HeH²⁺ in a hard spheroid

Let r₁ and r₂ be the distances from z = −0.5 and z = 0.5 on the axis. An electron is kept to r₁ + r₂ < 5, with ψ = 0 on the boundary and H = −½∇² − 1/r₁ − 2/r₂, in atomic units. Enclose E, the lowest level with L_z = 0, in the 3D continuum.

Bounds are rounded outwards (lower ones down, upper ones up), as are the least and greatest ratios before they are added. Gaps come from the printed numbers.

Removing the wall and merging the charges gives E ≥ −9/2.

With ξ, η = (r₁ ± r₂) and ψ = f(ξ)g(η), 2r₁r₂(H − ε)ψ/ψ = α(ξ) + β(η), where
  αf = (1 − ξ²)f″ − 2ξf′ − (½εξ² + 3ξ)f,
  βg = (η² − 1)g″ + 2ηg′ + (½εη² − η)g.
For positive f and g that vanish at the wall, min α + min β ≥ 0 proves E ≥ ε, and max α + max β ≤ 0 proves E ≤ ε, since (H − ε)ψ/ψ then has one sign (Barta). Put ξ = 1 + 4t in f and η = 1 − 2t in g, with derivatives in t from now on. When a quotient's numerator and denominator are expanded in t^j(1 − t)^(n − j), it is a weighted mean of the ratios of their coefficients.

At ε = −4:
  αf = −(½t + t²)f″ − (0.5 + 2t)f′ − (1 − 4t − 32t²)f, and a finite α needs f″(1) = −(5/3)f′(1),
  f = (1 − t)(120 − 402t + 595t² − 467t³ + 192t⁴ − 32t⁵) = 120 − 522t + 997t² − 1062t³ + 659t⁴ − 224t⁵ + 32t⁶,
  α = (141 + 193t − 255t² − 4437t³ + 12180t⁴ − 12800t⁵ + 6016t⁶ − 1024t⁷)/(120 − 402t + 595t² − 467t³ + 192t⁴ − 32t⁵),
  with ratios 141/120 ≈ 1.1750, 1180/438 ≈ 2.6941, 3864/703 ≈ 5.4964, 2118/678 ≈ 3.1239, 677/434 ≈ 1.5599, 424/182 ≈ 2.3297, 78/47 ≈ 1.6596, 14/6 ≈ 2.3333.
  βg = −(t − t²)g″ − (1 − 2t)g′ − (3 − 10t + 8t²)g,
  g = 6 − 11t + 11t² − 5t³ + t⁴,
  β = (−7 + 27t − 80t² + 137t³ − 121t⁴ + 50t⁵ − 8t⁶)/(6 − 11t + 11t² − 5t³ + t⁴),
  with ratios −7/6 ≈ −1.1667, −15/25 ≈ −0.6000, −50/46 ≈ −1.0870, −53/49 ≈ −1.0816, −25/32 ≈ −0.7813, −8/12 ≈ −0.6667, −2/2 ≈ −1.0000.
Since 1.175 − 1.167 > 0, E ≥ −4.

At ε = −2:
  αf = −(½t + t²)f″ − (0.5 + 2t)f′ − (2 + 4t − 16t²)f,
  f = (1 − t)(35 − 73t + 72t² − 36t³ + 8t⁴) = 35 − 108t + 145t² − 108t³ + 44t⁴ − 8t⁵,
  α = (−16 − 14t + 304t² − 844t³ + 1040t⁴ − 608t⁵ + 128t⁶)/(35 − 73t + 72t² − 36t³ + 8t⁴),
  with ratios −16/35 ≈ −0.457, −110/137 ≈ −0.803, −6/232 ≈ −0.026, −88/222 ≈ −0.396, −48/127 ≈ −0.378, −10/41 ≈ −0.244, −10/6 ≈ −1.667.
  βg = −(t − t²)g″ − (1 − 2t)g′ − (2 − 6t + 4t²)g,
  g = 2 − 2t + t²,
  β = (−2 + 8t − 16t² + 14t³ − 4t⁴)/(2 − 2t + t²),
  with ratios −2/2 ≈ −1.000, 0/6 ≈ 0.000, −4/7 ≈ −0.571, −2/4 ≈ −0.500, 0/1 ≈ 0.000.
Since −0.02 + 0.00 < 0, E ≤ −2.

Polynomials fitted to flatten α and β do better, and are checked exactly. Numerical solutions guide the fits and each ε. The ranges are taken at ε ≈ E, and gaps are relative to the free level's binding 2 for charge 2. Degrees 2, 3 and 4 gave no enclosure.
degree | range of α | range of β | lower | upper | relative gap | seconds
6 | 0.21 | 3.7e-4 | −3.20 | −2.89 | 0.16 | 0.3
8 | 0.0059 | 2.7e-6 | −3.0258 | −3.0190 | 0.0034 | 0.2
11 | 4.0e-4 | 7.5e-10 | −3.02361 | −3.02315 | 2.3e-4 | 0.2
15 | 2.3e-6 | 3.9e-15 | −3.0234066 | −3.0234040 | 1.3e-6 | 0.2
20 | 3.5e-9 | 3.0e-16 | −3.0234053427 | −3.0234053386 | 2.1e-9 | 0.3
α and β approach the separation constants 0.7522 and −0.7522 (uncertified).

Scaling the wall and both foci together:
focus's z | lower | upper
0.35 | −3.2737 | −3.2736
0.45 | −3.1100 | −3.1099
0.5 | −3.0235 | −3.0234
0.7 | −2.7467 | −2.7466